Ground-state phase diagram of the Ising model on the close-packed bilayer

The infinite close-packed bilayer consists of the integer points (x, y, z) with z = 0 or 1 and x − y ≡ z mod 3, with metric R² = x² + xy + y² + 2z². Each site has a spin σ = ±1, and H = Σ J σᵢσⱼ + Σ Y σᵢσⱼσₖσₗ, counting each pair once, with couplings labelled by symmetry class. Y acts on every image of the regular tetrahedron (2,−1,0), (0,0,0), (1,1,0), (1,0,1) (1 per site).

class | R² | example | pairs per site
1 | 3 | (0,0,0) to (1,1,0), Δz = 0 | 3
1′ | 3 | (0,0,0) to (1,0,1), Δz = ±1 | 3/2
2 | 6 | (0,0,0) to (0,2,1) | 3/2

Bound the ground-state energy per site, E₀, for all real J₁, J₁′, J₂ and Y.

With spatial averages C = ⟨σᵢσⱼ⟩ and U = ⟨σᵢσⱼσₖσₗ⟩, the energy per site is E = 3J₁C₁ + (3/2)J₁′C₁′ + (3/2)J₂C₂ + YU. An inequality that holds in every state of a small cluster can be averaged over all the cluster's symmetry images. That makes it a linear constraint on these moments in any configuration, periodic or not. Below, a, b, c, … are the values on a cluster's sites, in order, and brackets give the classes of their pairs.

On the right triangle a (0,0,0), b (1,1,0), c (0,2,1) [ab in class 1; bc in 1′; ac in 2], ⟨(a−b+c)²⟩ = 3 − 2C₁ − 2C₁′ + 2C₂ ≥ 1, as the sum is odd, so L₁ = 1 − C₁ − C₁′ + C₂ ≥ 0.
On the sites of L₁, (b+c−a)² ≥ 1 gives L₂ = 1 − C₁ + C₁′ − C₂ ≥ 0.
On the regular tetrahedron a (2,−1,0), b (0,0,0), c (1,1,0), d (1,0,1), add these lines, whose means follow the arrows:
  −(ab + ac + bc) → −3C₁
  −(ad + bd + cd) → −3C₁′
  3abcd → 3U
Over 2⁴ states the least sum is −3, so L₃ = 1 − C₁ − C₁′ + U ≥ 0.
On the sites of L₃, add:
  −(ab + ac + bc) → −3C₁
  ad + bd + cd → 3C₁′
  −3abcd → −3U
Over 2⁴ states the least sum is −3, so L₄ = 1 − C₁ + C₁′ − U ≥ 0.
On the regular tetrahedron a (2,−1,0), b (0,0,0), c (1,1,0), d (1,0,1) [ab, ac, bc in 1; ad, bd, cd in 1′; abcd in U], ⟨(1−a)(1−b)(1−c)(1+d) + (1+a)(1+b)(1+c)(1−d)⟩ = 2 + 6C₁ − 6C₁′ − 2U, so L₅ = 1 + 3C₁ − 3C₁′ − U ≥ 0.
On the sites of L₅, ⟨(1−a)(1−b)(1−c)(1−d) + (1+a)(1+b)(1+c)(1+d)⟩ = 2 + 6C₁ + 6C₁′ + 2U, so L₆ = 1 + 3C₁ + 3C₁′ + U ≥ 0.
On a (0,0,0), b (1,1,0), c (−1,2,0), d (1,0,1), e (0,2,1) [ab, ac, bc, de in 1; ad, bd, be, ce in 1′; ae, cd in 2], ⟨(a+b+c−d−e)²⟩ = 5 + 8C₁ − 8C₁′ − 4C₂ ≥ 1, so L₇ = 1 + 2C₁ − 2C₁′ − C₂ ≥ 0.
On the sites of L₇, ⟨(a+b+c+d+e)²⟩ = 5 + 8C₁ + 8C₁′ + 4C₂ ≥ 1, so L₈ = 1 + 2C₁ + 2C₁′ + C₂ ≥ 0.

These enclose a polytope with 8 vertices. As E is linear, its least value at a vertex bounds E₀ from below.

vertex | k with Lₖ = 0 | C₁ | C₁′ | C₂ | U | E
I | 1, 2, 3, 4, 5, 7 | 1 | 1 | 1 | 1 | (6J₁ + 3J₁′ + 3J₂ + 2Y)/2
II | 1, 2, 3, 4, 6, 8 | 1 | −1 | −1 | −1 | (6J₁ − 3J₁′ − 3J₂ − 2Y)/2
III | 1, 3, 5, 6, 8 | −1/3 | 1/3 | −1 | −1 | (J₁′ − 2J₁ − 3J₂ − 2Y)/2
IV | 2, 4, 5, 6, 7 | −1/3 | −1/3 | 1 | 1 | (3J₂ + 2Y − 2J₁ − J₁′)/2
V | 2, 3, 6, 7 | 0 | 0 | 1 | −1 | (3J₂ − 2Y)/2
VI | 1, 4, 5, 8 | 0 | 0 | −1 | 1 | (2Y − 3J₂)/2
VII | 3, 5, 6, 7 | −1/3 | 1/3 | −1/3 | −1 | (J₁′ − 2J₁ − J₂ − 2Y)/2
VIII | 4, 5, 6, 8 | −1/3 | −1/3 | 1/3 | 1 | (J₂ + 2Y − 2J₁ − J₁′)/2

Periodic structures realize these:
I: σ = +1 everywhere.
II: σ = −1 only where z ≡ 0 mod 2 (2-site cell).
III: σ = −1 only where x + y + z ≡ 0 mod 2 (4-site cell).
IV: σ = −1 only where x + y ≡ 0 mod 2 (4-site cell).
V: σ = +1 only at (0,0,0), (0,2,1), with periods (2,2,0), (−2,4,0) (8-site cell).
VI: σ = −1 only at (0,0,0), (1,0,1), (2,1,1), (1,3,1), with periods (2,2,0), (−2,4,0) (8-site cell).
VII: σ = −1 only where y ≡ 0, 1 mod 4 (8-site cell).
VIII: σ = −1 only where y + 2z ≡ 0, 1 mod 4 (8-site cell).

As all 8 are realized, the bound is always exact. A realized vertex is a ground state wherever no adjacent vertex (in brackets) is lower, for example:
VI: 2J₁ + J₁′ + 2J₂ ≥ 0 (I), 6J₁ ≥ 3J₁′ + 4Y (II), J₁′ ≥ 2J₁ + 4Y (III), 4J₂ ≥ 2J₁ + J₁′ (VIII).
VII: 4J₁ + J₁′ + 2J₂ + 2Y ≥ 0 (I), J₂ ≤ 0 (III), 2J₂ + 2Y ≥ J₁′ (IV), 2J₁ + 4J₂ ≥ J₁′ (V).
VIII: 4J₁ ≥ J₁′ + 2J₂ + 2Y (II), J₁′ ≥ 2J₂ + 2Y (III), J₂ ≥ 0 (IV), 2J₁ + J₁′ ≥ 4J₂ (VI).

The last table starts from the box in which each moment has its own range, and admits the Lₖ by cluster size. It counts the region's vertices and those that a structure realizes. The searches whose results were kept took 0.09 s, with candidate clusters and inequalities already listed.

inequalities | vertices | realized | relative volume
none | 16 | 2 | 12.5
up to 3 sites | 12 | 2 | 8.31
up to 4 sites | 8 | 6 | 1.15
up to 5 sites | 8 | 8 | 1.00